Ranking five arrangements of two electrons on charges 1, 3/2 and 1 at R = 2.5 bohr

Two electrons (three for doublets and quartets) move in the continuum around fixed charges Z = 3/2, 1 and 1. In atomic units Ĥ is the sum of h = −∇²/2 − ΣZ/r for each electron and the Coulomb energies among the electrons and among the centres. With R = 2.5, the shapes are:
(a) X(1), X(2) and X(3) lie on a line in that order, with spacing R, with charges (1, 3/2, 1) (D∞h)
(b) X(1), X(2) and X(3) lie on a line in that order, with spacing R, with charges (3/2, 1, 1) (C∞v)
(c) X(1) and X(3) are each a distance R from X(2), at an angle of 90°, with charges (1, 3/2, 1) (C2v, in the yz plane)
(d) X(1) and X(3) are each a distance R from X(2), at an angle of 120°, with charges (1, 3/2, 1) (C2v, in the yz plane)
(e) X(1), X(2) and X(3) form an equilateral triangle of side R, with charges (3/2, 1, 1) (C2v, in the yz plane)
How are their lowest singlets, triplets, doublets and quartets ordered?

Bounds are rounded outwards (lower ones down, upper ones up). Widths come from the printed bounds.

Each shape's own Coulomb energy, and certified bounds on its lowest one-electron levels, are:

shape | centres' energy | lower bounds on the levels of h
(a) | 2·(3/2)/2.5 + 1/5 = 1.4 | 1σg −1.9344, 1σu −1.3022, 2σg −1.1577
(b) | 1/2.5 + (3/2)/2.5 + (3/2)/5 = 1.3 | 1σ −1.7626, 2σ −1.4159, 3σ −1.0762
(c) | 2·(3/2)/2.5 + 1/3.536 ≈ 1.483 | 1a₁ −1.9555, 2a₁ −1.3167, 1b₂ −1.3023
(d) | 2·(3/2)/2.5 + 1/4.33 ≈ 1.431 | 1a₁ −1.9436, 1b₂ −1.3048, 2a₁ −1.2248
(e) | 1/2.5 + 2·(3/2)/2.5 = 1.6 | 1a₁ −1.9791, 2a₁ −1.4780, 1b₂ −1.2781

The electrons' repulsion is positive, so filling those levels gives a lower bound, called bare. Bazley's bound restores part of the repulsion, by the Cauchy–Schwarz inequality 1/r₁₂ ≥ (Q r₁₂ Q)⁻¹ on a set Q of orbital pairs. Correlated Gaussians give the upper bound. If that lies below Bazley's bound ρ on the next level of the same symmetry (or a later one, if several are treated together), their residual, weighted by the inverse kinetic energy, gives a third lower bound (Temple and Lehmann). The lowest singlet has no node and so is totally symmetric, while for other spins the lower bounds are taken over every symmetry and Gaussians are tried in the likeliest. The leading configurations' weights are uncertified. Energies below include the centres' own, unrounded. Each enclosure's width is divided by the difference between the table's highest and lowest upper bounds, and braces group overlapping enclosures.

singlet | lowest found | bare | Bazley | best enclosure | width
(a) | ¹Σg⁺ (1σg)² 83% | −2.469 | −1.745 | [−1.71428963, −1.71428588] | 0.0043%
(b) | ¹Σ⁺ (1σ)² 53% | −2.226 | −1.639 | [−1.6271419, −1.6270676] | 0.085%
(c) | ¹A₁ (1a₁)² 82% | −2.429 | −1.733 | [−1.7051982, −1.7051844] | 0.016%
(d) | ¹A₁ (1a₁)² 82% | −2.457 | −1.745 | [−1.71139224, −1.71138299] | 0.011%
(e) | ¹A₁ (1a₁)² 80% | −2.359 | −1.709 | [−1.6886269, −1.6886112] | 0.018%

So (a) < (d) < (c) < (e) < (b), with (a) the lowest of these by at least 0.00289364. Of 10 comparisons with the upper bounds, the bare bounds settle 0, Bazley's 6 and the best 10. Without the centres' energy the order is (e) < (c) < (d) < (a) < (b).

triplet | lowest found | bare | Bazley | best enclosure | width
(a) | ³Σu⁺ 1σg 1σu 97% | −1.837 | −1.460 | [−1.45635097, −1.45634652] | 0.0027%
(b) | ³Σ⁺ 1σ 2σ 93% | −1.879 | −1.561 | [−1.5575650, −1.5575315] | 0.021%
(c) | ³A₁ 1a₁ 2a₁ 98% | −1.790 | −1.401 | [−1.3947777, −1.3947613] | 0.010%
(d) | ³B₂ 1a₁ 1b₂ 97% | −1.818 | −1.442 | [−1.43411065, −1.43410194] | 0.0054%
(e) | ³A₁ 1a₁ 2a₁ 98% | −1.858 | −1.460 | [−1.4547815, −1.4547708] | 0.0066%

So (b) < (a) < (e) < (d) < (c), with (b) the lowest of these by at least 0.10118053. Of 10 comparisons with the upper bounds, the bare bounds settle 0, Bazley's 9 and the best 10. Without the centres' energy the order is (e) < (c) < (d) < (b) < (a).

doublet | lowest found | bare | Bazley | best enclosure | width
(a) | ²Σu⁺ | −3.771 | −2.322 | [−2.3051, −2.2910] | 34%
(b) | ²Σ⁺ | −3.642 | −2.334 | [−2.3168, −2.2970] | 48%
(c) | ²B₂ | −3.745 | −2.291 | [−2.26254, −2.25592] | 16%
(d) | ²B₂ | −3.762 | −2.321 | [−2.28530, −2.28035] | 12%

No doublet was sought for (e). For the others {(b), (a)} < (d) < (c). Of 6 comparisons with the upper bounds, the bare bounds settle 0, Bazley's 1 and the best 5. Without the centres' energy the order is (c) < (d) < (a) < (b).

quartet | lowest found | bare | Bazley | best enclosure | width
(a) | ⁴Σu⁺ | −2.995 | −2.024 | [−2.015268, −2.014646] | 5.7%
(b) | ⁴Σ⁺ | −2.955 | −2.027 | [−2.01722, −2.01103] | 57%
(c) | ⁴B₂ | −3.092 | −2.034 | [−2.02353, −2.02197] | 14%
(d) | ⁴B₂ | −3.043 | −2.037 | [−2.02195, −2.02071] | 11%

No quartet was sought for (e). For the others (c) < (d) < {(b), (a)}, with (c) the lowest of these by at least 0.00002. Of 6 comparisons with the upper bounds, the bare bounds settle 0, Bazley's 0 and the best 5. Without the centres' energy the order is (c) < (d) < (a) < (b).